Bounds from concavity in the Kondo–Heisenberg model on the two-leg ladder at n = 1/4

Spin-½ electrons move on an infinite one-dimensional lattice with sites A and B in each cell. Each site i also has a localized spin ½, labelled i′. Each cell's bonds, with the far end's cell offset in brackets, are of two types:
  α (legs): A–A(1), B–B(1), with t = 1, J′ = 0.2
  β (rungs): A–B, with t = 2, J′ = 0.8
Each site has three bonds.

  H = Σ_bonds [−t T_ij + J′ S_i′·S_j′] + Σ_sites J_K S_i·S_i′,

with T_ij = Σ_σ (c†_iσ c_jσ + h.c.), n_i = n_i↑ + n_i↓ and S_i the spin at i. Here J_K = 2. There are n = 1/4 electrons per site, or 1/2 per cell, and e is the ground-state energy per site. What do energy bounds at other values of J_K prove about w = ⟨∂H/∂J_K⟩ per site, in any ground state at J_K = 2?

Bounds on e and w are rounded outwards (lower ones down, upper ones up). Gaps come from the printed numbers.

Here w = ⟨S_i·S_i′⟩, averaged over equivalent terms. The ground state at J_K = 2 is a trial state at any other J_K, so e(J_K) ≤ e(2) + (J_K − 2)w. A lower bound at a larger J_K therefore limits w from below, and one at a smaller J_K from above.

Lower bounds come from Anderson's argument. In a symmetry-averaged state equivalent terms have equal means, so one cell of H − μ Σ n_i has the same mean as any cluster operator h with the same total coefficient for each type of term. That mean is at least the lowest level of h over all particle numbers. All sites are equivalent. The coefficients are optimized on the sites A0 B0 A1, and then on A0 B0 A1 B1 A2, there with T_ij and S_i·S_j allowed on further pairs, in 3 s a point. Sites are named by position, so B1 is site B of cell 1. Upper bounds are from matrix-product states of bond dimension up to 56. The gap between the two is given relative to the energy that the upper bound gains over uncorrelated sites, filled at random so as to minimize just the on-site terms.

At J_K = 2, with sites numbered from 1 as listed, the coefficients on three sites, at μ = −4.23, round to
  h = −2 T_13 − 2 T_12 + 2.29 S_1·S_1′ + 1.35 S_2·S_2′ + 0.36 S_3·S_3′ + 0.4 S_1′·S_3′ + 0.8 S_1′·S_2′ + 4.31 n_1 + 2.15 n_2 + 2 n_3.
With 0, 1, 2, … electrons the lowest levels are about −0.646, −0.649, −0.54, 1.13, 3.65, 9.32, 16.27. The proved minimum gives e ≥ [−0.6487 − 4.23 × 0.5]/2 ≥ −1.382.

At J_K = 4, the coefficients on three sites, at μ = −5.16, round to
  h = −2 T_13 − 2 T_12 + 3.68 S_1·S_1′ + 2.65 S_2·S_2′ + 1.67 S_3·S_3′ + 0.4 S_1′·S_3′ + 0.8 S_1′·S_2′ + 5.03 n_1 + 2.77 n_2 + 2.52 n_3.
The levels are about −0.646, −0.648, −0.04, 1.56, 5.52, 11.55, 19.99. The proved minimum gives e ≥ [−0.6476 − 5.16 × 0.5]/2 ≥ −1.614.

The table's other lower bounds, including all those on 5 sites, come from separate certificates that are not shown. Unless stated otherwise, what follows uses the better lower bound in each row.
J_K | lower bound, 3 sites | lower bound, 5 sites | upper bound | uncorrelated sites | gap
0 | −1.324 | −1.312 | – | – | –
0.5 | −1.327 | −1.314 | – | – | –
1 | −1.336 | −1.320 | −1.266 | −0.188 | 5.0%
1.5 | −1.354 | −1.331 | – | – | –
2 | −1.382 | −1.347 | −1.293 | −0.375 | 5.9%
3 | −1.478 | −1.401 | – | – | –
4 | −1.614 | −1.499 | −1.422 | −0.750 | 11%
6 | −1.928 | −1.785 | – | – | –
8 | −2.273 | −2.128 | – | – | –

The chords from J_K = 2 are:
  to 0: w ≤ (−1.293 + 1.312)/2 ≤ 0.010
  to 0.5: w ≤ (−1.293 + 1.314)/1.5 ≤ 0.014
  to 1: w ≤ (−1.293 + 1.320) ≤ 0.027
  to 1.5: w ≤ (−1.293 + 1.331)/0.5 ≤ 0.076
  to 3: w ≥ (−1.401 + 1.293) ≥ −0.108
  to 4: w ≥ (−1.499 + 1.293)/2 ≥ −0.103
  to 6: w ≥ (−1.785 + 1.293)/4 ≥ −0.123
  to 8: w ≥ (−2.128 + 1.293)/6 ≥ −0.140
So −0.103 ≤ w ≤ 0.010, from J_K = 4 and 0. The trial state has −0.038 (uncertified). With three sites the range is −0.159 to 0.016. The short chord to 3 is not the best, and over so small a step the gap 0.054 amounts to 0.054 in w.

At J_K = 1 the best chords go to 3 and 0: w ≥ (−1.401 + 1.266)/2 ≥ −0.068 and w ≤ (−1.266 + 1.312) ≤ 0.046, against −0.016 in the trial state.
At J_K = 4 the best chords go to 8 and 2: w ≥ (−2.128 + 1.422)/4 ≥ −0.177 and w ≤ (−1.422 + 1.347)/2 ≤ −0.037, against −0.099 in the trial state.
These two ranges overlap, so they do not prove that w changes at all. Concavity also fills in the table: e(2.5) is at least the average of −1.347 and −1.401, so at least −1.374, and at most −1.293 + 0.5 × (0.010) ≤ −1.288.